Onsager's bound for 180 line charges in an anisotropic harmonic trap

180 classical line charges (or point vortices) move in a plane, each of charge q = 1. A pair at distance r has the energy −qq′ ln r, and the trap gives each particle (x² + 3y²)/2. Enclose the lowest energy E₀.

Bounds are rounded outwards (lower ones down, upper ones up). Gaps come from the printed bounds.

Onsager's idea is to smear each charge over a disc of radius a. By Newton's theorem that can only lower the repulsions, and it adds the self-energy q²(1/8 − ½ ln a). The result is a charged fluid, whose energy is convex in its density, so it can't lie below the fluid's equilibrium.

The fluid. A uniform ellipse with charge Q = 180 and semi-axes X, Y has the inner field 2Q(x/X, y/Y)/(X + Y). To cancel the trap it needs X(X + Y) = 360 and Y(X + Y) = 120. So (X + Y)² = 480, X = 16.4317 and Y = 5.4772. Its energy is Q²[3/8 − ½ ln((X + Y)/2)] = 32400[3/8 − ¼ ln(120)] = −26628.683.

Smearing also raises a particle's trap energy by (1/2)qa². The two costs are least at a² = (1/2)q, when the disc has the fluid's density, and then total q²(3/8 − ½ ln a). So a = 0.7071, and with the unrounded a each particle costs 0.54829. Subtracting 98.692 gives E₀ ≥ −26727.375.

The best of 115 numerical descents gives −26727.375 ≤ E₀ ≤ −26726.822. Smearing adds 22.50 to each of its second moments Σqx², which the table compares with the fluid's.
axis | fluid's edge | farthest particle | fluid's moment | crystal's | smeared crystal's
x | 16.43 | 15.74 | 12150 | 12128 | 12151
y | 5.48 | 4.89 | 1350 | 1327 | 1350

Overlapping discs account for 12.6% of the gap (uncertified, from unrounded values): 401 pairs within 1.41, the closest at 1.20. The rest is the smeared crystal's energy above the fluid's. Relative to Σq² = 180, the gap is 0.31%. Other shapes, each at its best size, do no better:
smearing | lower bound | gap
hollow rings | −26736.07 | 5.1%
Gaussian clouds | −26730.85 | 2.2%